Making a bootstrap see the offset charge of a circuit of four Josephson junctions on three islands

Superconducting islands 1, 2 and 3 and the ground, 0, are joined by the junctions 1–0, 1–2 (area 2), 2–0 and 2–3 (area 0.5). A junction of the default area, 1, has capacitance C and Josephson energy 2, in units of e²/2C. A further capacitance C joins 1–3. H = 4(n − g)ᵀc⁻¹(n − g) + V, where c is the capacitance matrix in units of C, nⱼ = −i ∂/∂φⱼ counts Cooper pairs, with no cut-off, the offset charges are g = (0.5, 0.25, 0.5), and
  V = −2 cos φ₁ − 2 cos φ₂ − 4 cos(φ₁ − φ₂) − cos(φ₂ − φ₃).
Bound the ground energy E₀.

Bounds, including those on the charging energy, ε and the shift, are rounded outwards (lower ones down, upper ones up). Gaps and percentages come from the printed numbers.

Here c = [4, −2, −1; −2, 3.5, −0.5; −1, −0.5, 1.5], so the charging energy at g = 0 is (40n₁² + 56n₁n₂ + 72n₁n₃ + 40n₂² + 64n₂n₃ + 80n₃²)/17. With the offsets it is (80n₁² + 112n₁n₂ + 144n₁n₃ + 80n₂² + 128n₂n₃ + 160n₃² − 180n₁ − 160n₂ − 264n₃ + 131)/34. With uⱼ = exp(iφⱼ), n − g has the same commutators as n, so squares alone can't prove more than the ground energy at g = 0. But charges are integers, which makes each of these products P nonnegative:
  n₁(n₁ − 1), n₂(n₂ − 1), n₃(n₃ − 1), (n₁ + n₂)(n₁ + n₂ − 1), (n₁ + n₃ − 1)(n₁ + n₃ − 2), (n₂ + n₃)(n₂ + n₃ − 1), (n₁ − n₃)(n₁ − n₃ − 1), (n₁ − n₂)(n₁ − n₂ − 1), (n₂ − n₃)(n₂ − n₃ + 1), (n₁ + n₂ + n₃ − 1)(n₁ + n₂ + n₃ − 2)

Subtracting
  2n₃(n₃ − 1)
leaves the charging energy (80n₁² + 112n₁n₂ + 144n₁n₃ + 80n₂² + 128n₂n₃ + 92n₃² − 180n₁ − 160n₂ − 196n₃ + 131)/34, which is at least 0.5 for all real n. Its offset can only raise the energy, so E₀ ≥ 0.5 + min ε, where ε is the local energy of any exp F under (40n₁² + 56n₁n₂ + 72n₁n₃ + 40n₂² + 64n₂n₃ + 46n₃²)/17 + V. Take
  F = 0.5 cos φ₁ + 0.5 cos φ₂ + 0.9 cos(φ₁ − φ₂) + 0.3 cos(φ₂ − φ₃)
  ∂₁F = −0.5 sin φ₁ − 0.9 sin(φ₁ − φ₂)
  ∂₂F = −0.5 sin φ₂ + 0.9 sin(φ₁ − φ₂) − 0.3 sin(φ₂ − φ₃)
  ∂₃F = 0.3 sin(φ₂ − φ₃)
  ε = (−2071 − 1940 cos φ₁ − 1940 cos φ₂ − 120 cos φ₃ + 500 cos 2φ₁ + 700 cos(φ₁ + φ₂) − 432 cos(φ₁ − φ₃) − 5340 cos(φ₁ − φ₂) + 500 cos 2φ₂ − 1040 cos(φ₂ − φ₃) + 540 cos(2φ₁ − φ₂) − 120 cos(φ₁ + φ₂ − φ₃) + 120 cos(φ₁ − φ₂ + φ₃) + 540 cos(φ₁ − 2φ₂) + 120 cos(2φ₂ − φ₃) + 972 cos(2φ₁ − 2φ₂) + 432 cos(φ₁ − 2φ₂ + φ₃) + 99 cos(2φ₂ − 2φ₃))/1700
A sum of squares proves ε ≥ −5.69, so E₀ ≥ −5.19. On the charge states (0, 0, 1), (0, 1, 0), (1, −1, 1), (1, 0, 0), (1, 0, 1), (1, 1, 0),
  H = [27/34, −0.5, −2, 0, −1, 0; −0.5, 1.5, 0, −2, 0, −1; −2, 0, 71/34, −0.5, −1, 0; 0, −2, −0.5, 31/34, 0, −1; −1, 0, −1, 0, 71/34, −0.5; 0, −1, 0, −1, −0.5, 63/34],
and the vector (0.89, 0.91, 0.7, 1, 0.48, 0.58) gives E₀ ≤ −1.8.

Level L imposes ⟨O†O⟩ ≥ 0 on products of up to L of V's exponentials, or up to L − 1 and one charge, and ⟨O†PO⟩ ≥ 0 on products of up to L − 1. The duals are checked exactly. The gap is the distance to the best upper bound, relative to the shift E₀(g) − E₀(0) ≈ 0.330.

L | free moments | lower bound without P | with P | gap | seconds
1 | 38 | −5.04 | −4.78 | 1.7 | 0.07
2 | 340 | −4.5899 | −4.2682 | 0.13 | 9

A trial state with all |nⱼ| ≤ 9 gives E₀ ≤ −4.224. At g = 0, the last bound without P and a similar trial state put E₀(0) in [−4.5899, −4.5543], so the shift lies in [0.2861, 0.3659]. At level 2 the heaviest term with P is about 2.0 O†PO, with P = n₃(n₃ − 1) and O ≈ 1 − 0.1u₂u₃⁻¹ − 0.1u₂⁻¹u₃, rounded to tenths and without any smaller terms.

kept at level 2 (selected cases) | lower bound | part of the full gain
no P | −4.5899 | 0%
only ⟨P⟩ ≥ 0 | −4.3555 | 72.9%
only single islands' P | −4.2698 | 99.5%
only P = n₁(n₁ − 1) | −4.5899 | 0%
only P = n₂(n₂ − 1) | −4.5899 | 0%
only P = n₃(n₃ − 1) | −4.2698 | 99.5%
only P = (n₁ + n₂)(n₁ + n₂ − 1) | −4.5899 | 0%
only P = (n₁ + n₃ − 1)(n₁ + n₃ − 2) | −4.5899 | 0%
only P = (n₂ + n₃)(n₂ + n₃ − 1) | −4.5899 | 0%
only P = (n₁ + n₂ + n₃ − 1)(n₁ + n₂ + n₃ − 2) | −4.5884 | 0.5%
everything | −4.2682 | 100%

The last optimum without P has ⟨n⟩ = g, and its least ⟨P⟩ is ⟨n₃(n₃ − 1)⟩ = −0.19, which no integer charge allows.

As the first offset varies, with the products P shifted to follow it:

g₁ | E₀, from level 2 and a trial state
0 | [−4.269, −4.224]
0.2 | [−4.270, −4.230]
0.4 | [−4.270, −4.228]
0.6 | [−4.261, −4.220]
0.8 | [−4.254, −4.218]